From density inequalities to an energy bound: Au¹⁷⁺

The gold ion Au¹⁷⁺ has 62 electrons and a fixed nucleus, with H = Σᵢ(−½∇ᵢ² − 79/rᵢ) + W (continuum, nonrelativistic, atomic units), where W sums 1/rᵢⱼ over 1891 pairs. A state with density ρ has kinetic energy T ≥ K∫ρ^(5/3) with K = 2.235 (Lieb–Thirring, with Frank, Hundertmark, Jex and Nam's constant), and ⟨W⟩ ≥ D(ρ) − C∫ρ^(4/3) with C = 1.68 (Lieb–Oxford), where D is the Hartree energy. Use them to bound Au¹⁷⁺'s lowest energy E.

Bounds are rounded outwards (lower ones down, upper ones up). Gaps and percentages come from the printed numbers.

The Hartree–Fock determinant [Kr] 4d¹⁰ 4f¹⁴ 5s² ¹S gives E ≤ −17765. It has T = 17766 against K∫ρ^(5/3) = 13181, and a repulsion 326 below its Hartree energy against the allowance C∫ρ^(4/3) = 712 (ρ spherically averaged). So Lieb–Thirring gives away 4585, or 26% of T, and Lieb–Oxford 386.

Without W, Lieb–Thirring gives E ≥ −1.471 × 79² × 62^(1/3) ≥ −36336, where the exact shells give −79²(2/2 + 8/8 + 18/18 + 32/32 + 2/50) ≥ −25214. To keep W, use D(ρ) ≥ ∫Vρ − D(σ), which drops D(ρ − σ) ≥ 0. Here σ is a sum of Gaussians of charges q and radii a, with the potential V = Σq erf(r/a)/r. Then E ≥ 62μ − D(σ) + ∫min[Kρ^(5/3) − Cρ^(4/3) − (79/r − V + μ)ρ], minimized over ρ at each point. With (q, a) = (1.1, 0.0076), (6.9, 0.036), (20.8, 0.12), (32.6, 0.33) and μ = −20, E ≥ −27274. That is still 2060 below the bare shells.

Instead, apply Lieb–Thirring only to a share ε of T, just to tame the concave term, and keep the rest exact. As f(ρ) = εKρ^(5/3) − Cρ^(4/3) ≥ −C²ρ/(4εK), that costs about εT + 62C²/(4εK) = 17766ε + 19.6/ε, which suggests ε ≈ 0.033. The full bound is best at ε = 0.032, which leaves 62 electrons in h = −0.484∇² − 79/r + V − C²/(0.128K), a shift of about 9.87. Then (q, a) = (1.3, 0.011), (5.1, 0.043), (15.8, 0.12), (34.3, 0.36), (5.5, 0.64) gives D(σ) ≤ 6327.37 (the unrounded sum of self-energies near 61.3, 241, 830, 1304, 18.9 and cross terms near 169, 192, 140, 12.6, 713, 544, 49.3, 1611, 151, 290) and, per electron, the lower bounds 1s² −2767.47, 2s² −476.91, 2p⁶ −458.41, 3s² −127.72, 3p⁶ −119.17, 3d¹⁰ −103.34, 4s² −43.80, 4p⁶ −40.19, 4d¹⁰ −33.61, 4f¹⁴ −24.88, 5s² −24.23, so E ≥ −12304.70 − 6327.37 ≥ −18633.

A better line under f is a tangent to its convex envelope g, taken at the local value of σ: f(ρ) ≥ g(σ) + g′(σ)(ρ − σ). For ε = 0.046, g = f above ρ = (C/(2εK))³ = 545, where the determinant has about 16 electrons. Now h = −0.477∇² − 79/r + V + g′(σ), with (q, a) = (0.17, 0.0057), (1.2, 0.013), (5.8, 0.047), (16.9, 0.13), (37.5, 0.39). The tables give its terms at a few radii (adding V's parts as rounded), and then its filled levels beside the unscreened ones.

r | σ | V | g′(σ)
0.01 | 72900 | 17 + 87 + 137 + 146 + 108 = 495 | 205
0.03 | 8580 | 6 + 40 + 122 + 144 + 108 = 420 | 26.0
0.1 | 979 | 2 + 12 + 58 + 122 + 106 = 300 | −5.35
0.3 | 69.5 | 0.6 + 4.0 + 19.3 + 56.3 + 90.4 = 170.6 | −6.86
1 | 0.158 | 0.2 + 1.2 + 5.8 + 16.9 + 37.5 = 61.6 | −6.86

subshell | electrons | −79²/(1.908n²) | determinant's orbital energy | level ≥
1s | 2 | −3271 | −2721 | −2672.24
2s | 2 | −818 | −471 | −465.28
2p | 6 | −818 | −453 | −449.45
3s | 2 | −363 | −123 | −123.60
3p | 6 | −363 | −114 | −115.95
3d | 10 | −363 | −98.3 | −101.42
4s | 2 | −204 | −37.6 | −40.71
4p | 6 | −204 | −33.8 | −37.32
4d | 10 | −204 | −26.9 | −30.98
4f | 14 | −204 | −17.5 | −22.29
5s | 2 | −131 | −15.2 | −21.49

With D(σ) ≤ 6360.53 (the unrounded sum of self-energies near 2.02, 44.2, 286, 876, 1438 and cross terms near 16.2, 23.5, 24.9, 18.4, 161, 175, 130, 800, 625, 1740) and ∫[σg′(σ) − g(σ)] ≤ 216.76, E ≥ −11899.02 − 6360.53 − 216.76 ≥ −18477. Other shares, with σ refitted, give:

ε | constant shift: E ≥ | tangent: E ≥ | gain
0.01 | −19578 | −19576 | 2
0.02 | −18779 | −18745 | 34
0.09 | −19387 | −18609 | 778
0.2 | −21903 | −19162 | 2741

Evaluating each step in the determinant splits the gap (uncertified):

step | constant, ε = 0.032 | tangent, ε = 0.046
Lieb–Oxford | 386 | 386
Lieb–Thirring on εT | 147 | 211
replacing f by a line | 322 | 105
D(ρ − σ) | 1 | 1
the rest (orbital relaxation, mesh and rounding) | 12 | 9

The pointwise, constant and tangent bounds miss the determinant by 54%, 4.9% and 4.0% of its energy. In the last, Lieb–Oxford causes 54% of the gap. The bound −18477 closes 90% of the bare shells' gap. Onsager's smearing, which needs no share of T, gives the best bound, E ≥ −18079. The pointwise, constant and tangent bounds took 0.4, 1 and 5 seconds, but the constant one started from the σ of Onsager's bound, which took 5.